Bounds on the spin states of a ligand-centred triangle of ions of spin 3/2, 1/2 and 1/2

The cluster has seven orbitals and nine electrons, with model parameters in eV:
- ion A: orbitals d₁, d₂ and d₃ at ε = −3.8; U = 4, J = 0.8
- ions B and C: orbital d₁ at ε = 1; U = 4
- ligand L: orbitals x and y at ε = 0; no interaction
Each atom has Σ εᵢnᵢ + U Σ nᵢ↑nᵢ↓, plus Kanamori's (U − 5J/2)nᵢnⱼ − 2J Sᵢ·Sⱼ + J(c†ᵢ↑c†ᵢ↓cⱼ↓cⱼ↑ + h.c.) for each pair of its orbitals. The hopping −t Σσ (c†ᵢσ cⱼσ + h.c.) has t = 1.5 for A(d₁)–L(x); t = −0.75 for B(d₁)–L(x) and C(d₁)–L(x); t = 1.3 for B(d₁)–L(y); t = −1.3 for C(d₁)–L(y).

E(S) is this finite model's lowest energy with total spin S, measured from −4.6 eV, the rounded minimum without hopping. Which spin is lowest, and how much of the Hilbert space does a proof need?

Bounds are rounded outwards (lower ones down, upper ones up, after a tiny safety margin that can shift even round values). Unless stated otherwise, differences and percentages come from the printed numbers.

Write n(s) for an atom with n electrons and spin s. The atomic multiplets used below are
- A: 2(1) at −6; 3(3/2) at −6.6; 3(1/2) at −4.2; 4(1) at −1.6; 4(0) at 0
- B and C: 0(0) at 0; 1(1/2) at 1; 2(0) at 6
- L: 0 for any filling

Sort the states of spin S into classes by the multiplet on each atom, merging classes that differ by a symmetry of the bond pattern. If a state's parts have lengths xₖ, then ⟨H⟩ ≥ Σ fₖxₖ² − 2Σ τₖₗxₖxₗ, where fₖ is class k's atomic energy and τₖₗ, for l < k, is the norm of the hopping between two classes. So this comparison matrix's lowest eigenvalue bounds E(S) from below. H also conserves the parity of the electron count in each of {A(d₁), B(d₁), C(d₁), L(x), L(y)}, A(d₂) and A(d₃), so each parity sector can have its own matrix, and E(S) is at least the least of their bounds. Numerically a lowest state lies in (odd, odd, odd) for S = 1/2, 3/2 and 5/2. There the matrix has 24 classes for S = 1/2, 18 classes for S = 3/2 and five classes for S = 5/2, of which the table lists the main ones.

class | A B C L | f | τ to earlier rows, S = 1/2 | τ to earlier rows, S = 3/2 | τ to earlier rows, S = 5/2 | x² at the bound, S = 3/2 | true weight
1 | 3(3/2) 1(1/2) 1(1/2) 4(0) | 0 | – | – | – | 0.504 | 0.766
2 | 3(1/2) 1(1/2) 1(1/2) 4(0) | 2.4 | – | – | no such state | 0.031 | <10⁻⁵
3 | 3(3/2) 2(0) 0(0) 4(0) | 4 | no such state | – | no such state | 0.031 | 0.010
4 | 4(1) 1(1/2) 0(0) 4(0) | 4 | – | – | no such state | 0.024 | 0.004
5 | 3(3/2) 2(0) 1(1/2) 3(1/2) | 5 | 2.12 to 1 | 2.12 to 1, 2.12 to 3 | 2.12 to 1 | 0.190 | 0.137
6 | 4(1) 1(1/2) 1(1/2) 3(1/2) | 5 | 1.50 to 1, 1.50 to 2, 2.37 to 4 | 1.50 to 1, 1.50 to 2, 2.37 to 4 | 1.50 to 1 | 0.113 | 0.063
7 | 2(1) 2(0) 1(1/2) 4(0) | 5.6 | 1.73 to 5 | 1.73 to 5 | no such state | 0.016 | 0.0007
8 | 4(0) 1(1/2) 1(1/2) 3(1/2) | 6.6 | 1.50 to 2 | 1.50 to 2 | no such state | 0.001 | <10⁻⁵
9 | 3(1/2) 2(0) 1(1/2) 3(1/2) | 7.4 | 2.12 to 2, 1.22 to 7 | 2.12 to 2, 1.22 to 7 | no such state | 0.011 | 0.00006
10 | 4(1) 2(0) 0(0) 3(1/2) | 9 | 1.50 to 4 | 1.50 to 3, 1.50 to 4 | no such state | 0.008 | 0.001
11 | 3(3/2) 2(0) 2(0) 2(0) | 10 | no such state | 2.60 to 5 | no such state | 0.011 | 0.007
12 | 3(3/2) 2(0) 2(0) 2(1) | 10 | 2.12 to 5 | 2.12 to 5 | 2.12 to 5 | 0.008 | <10⁻⁵
13 | 4(1) 2(0) 1(1/2) 2(0) | 10 | 1.73 to 5, 2.46 to 6, 1.22 to 9, 1.50 to 10 | 1.73 to 5, 2.46 to 6, 1.22 to 9, 1.50 to 10 | no such state | 0.026 | 0.004
14 | 4(1) 2(0) 1(1/2) 2(1) | 10 | 0.866 to 5, 1.84 to 6, 1.50 to 9, 1.84 to 10 | 1.50 to 5, 1.84 to 6, 1.22 to 9, 1.84 to 10 | 1.50 to 5, 1.84 to 6 | 0.020 | 0.007
the rest | … | … | … | … | … | 0.006 | 0.0006

With their entries unrounded, the whole matrices' lowest eigenvalues are at least −1.767, −2.014 and −1.230. Next, keep all states below a cut in f. Alone they give an upper bound. Keeping their coupling to the rest, whose own block is replaced by floors from its comparison matrix, gives a lower bound. For S = 3/2 the cuts keep 2, 7, 50, 106 and 208 of 224 states. The last row is a verified diagonalization, and the others took 1.4 s in all.

method | E(1/2) | E(3/2) | E(5/2)
classes by charge alone | ≥ −2.135 | ≥ −2.139 | ≥ −1.240
classes by multiplet | ≥ −2.223 | ≥ −2.235 | ≥ −1.240
classes by multiplet and parity | ≥ −1.767 | ≥ −2.014 | ≥ −1.230
cut at 1 eV | [−1.767, 0.001] | [−2.014, 0.001] | [−1.230, 0.001]
cut at 3 eV | [−1.767, 0.001] | [−2.014, 0.001] | [−1.230, 0.001]
cut at 6 eV | [−1.750, −1.134] | [−1.463, −1.142] | [−1.206, −1.106]
cut at 10 eV | [−1.397, −1.136] | [−1.370, −1.145] | [−1.206, −1.106]
cut at 16 eV | [−1.296, −1.295] | [−1.317, −1.316] | [−1.206, −1.205]
all states | [−1.2953, −1.2952] | [−1.3164, −1.3163] | [−1.2057, −1.2056]

For S = 3/2 the multiplet bound in the sector shown misses the last row's upper end by 0.6977 eV, or 53% of |E(3/2)|, which measures the gain from hopping. Making the true state's couplings between classes all negative accounts for <0.1% of the unrounded slack; that part is interference around loops of classes. Finer classes needn't help: for S = 1/2 and 3/2, splitting the charge classes by multiplet lowers the bound. The ground state is a quartet, and the doublet is 21.0 to 21.2 meV higher. Given its upper bound, the rows down to the cut at 16 eV already exclude the other spins shown.

With every hopping scaled, the bound by multiplet and parity and a numerical eigenvector give these brackets.

factor | E(1/2) | E(3/2) | E(5/2) | width/|E(3/2)|
0.25 | [−0.0858, −0.0841] | [−0.0873, −0.0842] | [−0.08389, −0.08373] | 3.7%
0.5 | [−0.360, −0.333] | [−0.385, −0.335] | [−0.3292, −0.3270] | 15%
1.5 | [−4.686, −2.799] | [−4.885, −2.888] | [−2.518, −2.442] | 69%
2 | [−8.752, −5.073] | [−8.227, −4.923] | [−4.040, −3.890] | 67%